The fourth gap of the optical superlattice 2.5 cos 6x − 4 cos 8x

An atom on the infinite line has H = −d²/dx² + V with V = 2.5 cos 6x − 4 cos 8x, of period π, in recoil units. Bound the gap between bands 4 and 5.

Bounds are rounded outwards (lower ones down, upper ones up). Percentages, and bounds on the gap for this V, come from the printed numbers.

V is even, so by Floquet theory gap n lies between the levels aₙ and bₙ that grow out of cos nx and sin nx. Here they are a₄ and b₄, of period π. Adding the amplitudes gives V ≥ v = −6.5.

a₄ is the third level among 1, cos 2x, cos 4x, …, where
V × 1 = 2.5 cos 6x − 4 cos 8x
V cos 2x = 1.25 cos 4x − 2 cos 6x + 1.25 cos 8x − 2 cos 10x
V cos 4x = 1.25 cos 2x − 2 cos 4x + 1.25 cos 10x − 2 cos 12x
Twice the mean of f(H − E)g, for f and g up to cos 4x, is the matrix

  [−2E, 0, 0]
  [0, 4 − E, 1.25]
  [0, 1.25, 14 − E]

At E = 14.16 its pivots in Gaussian elimination (exact in sign) are −28.3, −10.2 and −0.00621. As three are negative, min–max gives a₄ < 14.16. On the omitted waves H − E ≥ q² + v − E, where q ≥ 6 is the wave number. So the Schur complement is at least the matrix minus Σ uuᵀ/(q² + v − E), with u each wave's column of couplings. For the lower bound take E = 14.1:

omitted | u | denominator
cos 6x | (2.5, −2, 0) | 36 − 6.5 − 14.1 = 15.4
cos 8x | (−4, 1.25, 0) | 64 − 6.5 − 14.1 = 43.4
cos 10x | (0, −2, 1.25) | 100 − 6.5 − 14.1 = 79.4
cos 12x | (0, 0, −2) | 144 − 6.5 − 14.1 = 123.4

The entries that change are
(1, 1): −28.2 − 6.25/15.4 − 16/43.4 ≈ −28.9745
(1, 2): 0 + 5/15.4 + 5/43.4 ≈ 0.4399
(2, 2): −10.1 − 4/15.4 − 1.5625/43.4 − 4/79.4 ≈ −10.4461
(2, 3): 1.25 + 2.5/79.4 ≈ 1.2815
(3, 3): −0.1 − 1.5625/79.4 − 4/123.4 ≈ −0.1521

The pivots become −29.0, −10.4 and 0.00521. As only two are negative, a₄ ≥ 14.1.

b₄ is the second level among sin 2x, sin 4x, sin 6x, …, where
V sin 2x = −1.25 sin 4x + 2 sin 6x + 1.25 sin 8x − 2 sin 10x
V sin 4x = −1.25 sin 2x + 2 sin 4x + 1.25 sin 10x − 2 sin 12x
V sin 6x = 2 sin 2x + 1.25 sin 12x − 2 sin 14x
Up to sin 6x the matrix is

  [4 − E, −1.25, 2]
  [−1.25, 18 − E, 0]
  [2, 0, 36 − E]

At E = 18.11 its pivots are −14.1, 0.000737 and −24.4. As two are negative, b₄ < 18.11. For the lower bound take E = 18.04:

omitted | u | denominator
sin 8x | (1.25, 0, 0) | 64 − 6.5 − 18.04 = 39.46
sin 10x | (−2, 1.25, 0) | 100 − 6.5 − 18.04 = 75.46
sin 12x | (0, −2, 1.25) | 144 − 6.5 − 18.04 = 119.46
sin 14x | (0, 0, −2) | 196 − 6.5 − 18.04 = 171.46

The entries that change are
(1, 1): −14.04 − 1.5625/39.46 − 4/75.46 ≈ −14.1326
(1, 2): −1.25 + 2.5/75.46 ≈ −1.2169
(2, 2): −0.04 − 1.5625/75.46 − 4/119.46 ≈ −0.0942
(2, 3): 0 + 2.5/119.46 ≈ 0.0209
(3, 3): 17.96 − 1.5625/119.46 − 4/171.46 ≈ 17.9236

The pivots become −14.1, 0.0106 and 16.0. As only one is negative, b₄ ≥ 18.04.

So 3.88 ≤ b₄ − a₄ ≤ 4.01. With other numbers of waves in each sector:

waves | a₄ | b₄ | uncertainty/gap | time
3 | [14.105, 14.154] | [18.049, 18.110] | 2.8% | 3 ms
4 | [14.106, 14.152] | [18.049, 18.109] | 2.7% | 3 ms
5 | [14.106, 14.151] | [18.051, 18.085] | 2.0% | 3 ms
6 | [14.107, 14.140] | [18.053081, 18.053099] | 0.84% | 2 ms
7 | [14.109244, 14.109256] | [18.053081, 18.053098] | 0.00074% | 3 ms

The gap therefore lies in [3.943825, 3.943854].

Perturbatively, a₄ − b₄ is about twice the amplitude for scattering from wave number −4 to 4. Keeping only forward steps:
−4 → 4: −2
Twice that is about −4.00, which is 1.01 times the true value.

Changing one amplitude:

amplitude of cos 8x | a₄ − b₄
4 | [3.94, 3.95]
0 | 0, as the period shortens
−2 | [−1.98, −1.97]
−4 | [−3.95, −3.94]
−8 | [−7.89, −7.88]
−12 | [−11.9, −11.8]